Ground-state bootstrap of coupled anharmonic modes

On the whole of ℝ², with ħ = 1, H = ½(p_x² + p_y²) + V and
  V = 0.5x² + 0.25x⁴ + y² + y⁴ − 0.1xy − 0.5y³.
Bound the ground energy E₀ on both sides.

Bounds, including derived ones, are rounded outwards (lower ones down, upper ones up). Widths, growth factors and percentages come from the printed numbers, and keep two significant digits.

The partial derivatives of V are
  V_x = x³ + x − 0.1y
  V_y = 4y³ − 1.5y² − 0.1x + 2y
Stationarity, ⟨[H, O]⟩ = 0, gives
  O = xp_x: ⟨p_x²⟩ = ⟨x⁴⟩ + ⟨x²⟩ − 0.1⟨xy⟩
  O = yp_y: ⟨p_y²⟩ = 4⟨y⁴⟩ − 1.5⟨y³⟩ − 0.1⟨xy⟩ + 2⟨y²⟩
  O = p_x: ⟨x³⟩ + ⟨x⟩ − 0.1⟨y⟩ = 0
  O = p_y: 4⟨y³⟩ − 1.5⟨y²⟩ − 0.1⟨x⟩ + 2⟨y⟩ = 0
So E₀ = ⟨ε⟩, with ε = 0.75x⁴ + 3y⁴ − 1.25y³ + x² − 0.2xy + 2y².

Every state has ⟨O†O⟩ ≥ 0, and the ground state also has ⟨O†[H, O]⟩ ≥ 0, as O cannot lower its energy. For O = ∂_x + W, with a polynomial W, these are ⟨P⟩ ≥ 0 and ⟨N⟩ ≥ 0, where
  P = xV_x + W² − W_x, N = ½V_xx − 2WV_x + 0.5|∇W|², and likewise in the other variables.

From below:
  O = ∂_x + 1.2x: P₁ = x⁴ + 2.44x² − 0.1xy − 1.2
  O = ∂_y − 0.1 + 1.7y − 0.1y²: P₂ = 4.01y⁴ − 1.84y³ − 0.1xy + 4.91y² − 0.14y − 1.69
  ε − 0.5P₁ − 0.5P₂ = 0.25x⁴ + 0.995y⁴ − 0.33y³ − 0.22x² − 0.1xy − 0.455y² + 0.07y + 1.445
This equals 1.28 + vᵀGv, where the positive pivots of G's Gaussian elimination show that it is a sum of squares:
  v = (y², xy, x², y, 1), G = [0.995, 0, −0.06, −0.165, −0.25; 0, 0.12, 0, 0, −0.05; −0.06, 0, 0.25, 0, −0.11; −0.165, 0, 0, 0.045, 0.035; −0.25, −0.05, −0.11, 0.035, 0.165], pivots ≈ 1.0, 0.12, 0.25, 0.017, 0.010
Hence E₀ ≥ 1.28.

From above:
  O = ∂_x + 1.6x: N₃ = −3.2x⁴ − 1.7x² + 0.32xy + 1.78
  O = ∂_y + 2.5y: N₄ = −20y⁴ + 7.5y³ + 0.5xy − 4y² − 1.5y + 4.125
  −ε − 0.35N₃ − 0.22N₄ − 0.05V_y = 0.37x⁴ + 1.4y⁴ − 0.6y³ − 0.405x² − 0.022xy − 1.045y² + 0.005x + 0.23y − 1.5305
This equals −1.89 + vᵀGv:
  v = (y², x², y, x, 1), G = [1.4, 0, −0.3, 0, −0.56; 0, 0.37, 0, 0, −0.21; −0.3, 0, 0.075, −0.011, 0.115; 0, 0, −0.011, 0.015, 0.0025; −0.56, −0.21, 0.115, 0.0025, 0.3595], pivots ≈ 1.4, 0.37, 0.011, 0.0037, 0.012
Hence E₀ ≤ 1.89.

Give weight 1 to x and y and weight 2 to each momentum. Both conditions, for all O up to a total weight, and stationarity, for products of two such O, form a semidefinite program in the moments. Its least and greatest ⟨H⟩ bound E₀, and its duals are checked exactly. The width between the bounds is relative to the zero-point energy, E₀ − min V ≈ 1.53.

constraints | free moments | lower | upper | width | seconds
⟨V⟩ with position moments only | 14 | −0.0001 | none | — | 0.02
weight 2, without ⟨O†[H, O]⟩ ≥ 0 | 11 | 1.33 | none | — | 0.03
weight 2 (8 operators) | 17 | 1.33 | 1.86 | 0.35 | 0.04
weight 3 (16 operators) | 35 | 1.5324 | 1.548 | 0.010 | 0.1
weight 4 (30 operators) | 52 | 1.5335035 | 1.53366 | 1.0×10⁻⁴ | 0.4
weight 5 (50 operators) | 85 | 1.53350676 | 1.53350685 | 5.9×10⁻⁸ | 2

Trial states give E₀ ≤ 1.53375 (Hartree product) and E₀ ≤ 1.53350677 (44 oscillator states a variable). The bootstrap's upper bound passes the first at weight 4.

With constraints left out at weight 4, each bound's distance from the opposite end of the best interval, [1.53350676, 1.53350677], grows by the factor in brackets:

restriction | lower | upper
no product of two momenta | 1.533480 (×8.2) | 1.53367 (×1.1)
⟨O†O⟩ only without momenta | 1.34 (×59000) | 1.565 (×210)
⟨O†[H, O]⟩ ≥ 0 only to weight 3, stationarity kept | 1.53251 (×300) | 1.548 (×95)
⟨O†O⟩ only to weight 3 | 1.53252 (×300) | 1.5367 (×21)
no O of weight 4 acts on y | 1.53276 (×230) | 1.5433 (×64)

The same constraints bound other means. The further columns are uncertified.

mean of | certified at weight 4 | a loose optimum at weight 2, without ⟨O†[H, O]⟩ ≥ 0 | Hartree product state
x | [0.003602, 0.003669] | 0.0036 | 0.0036
y | [0.07198, 0.07208] | 0.081 | 0.072
x² | [0.35482, 0.35501] | 0.42 | 0.35
y² | [0.24225, 0.24246] | 0.30 | 0.24
xy | [0.005026, 0.005070] | 0.0086 | 0.00026
x⁴ | [0.35504, 0.35534] | 0.18 | 0.35
p_x² | [0.70954, 0.70966] | 0.60 | 0.71

The variance of x is at least 0.354, so the dipole sum rule makes its polarizability at least 4 × 0.354² ≥ 0.501. A Gaussian with variances 0.35 and 0.23, centred at (0, 0.07), gives E₀ ≤ 1.5436, above the best upper bound by 0.66% of the zero-point energy. The harmonic approximation min V + ½Σω, with min V ≈ 0 and ω ≈ 1.00, 1.42, gives 1.21, which is provably too low.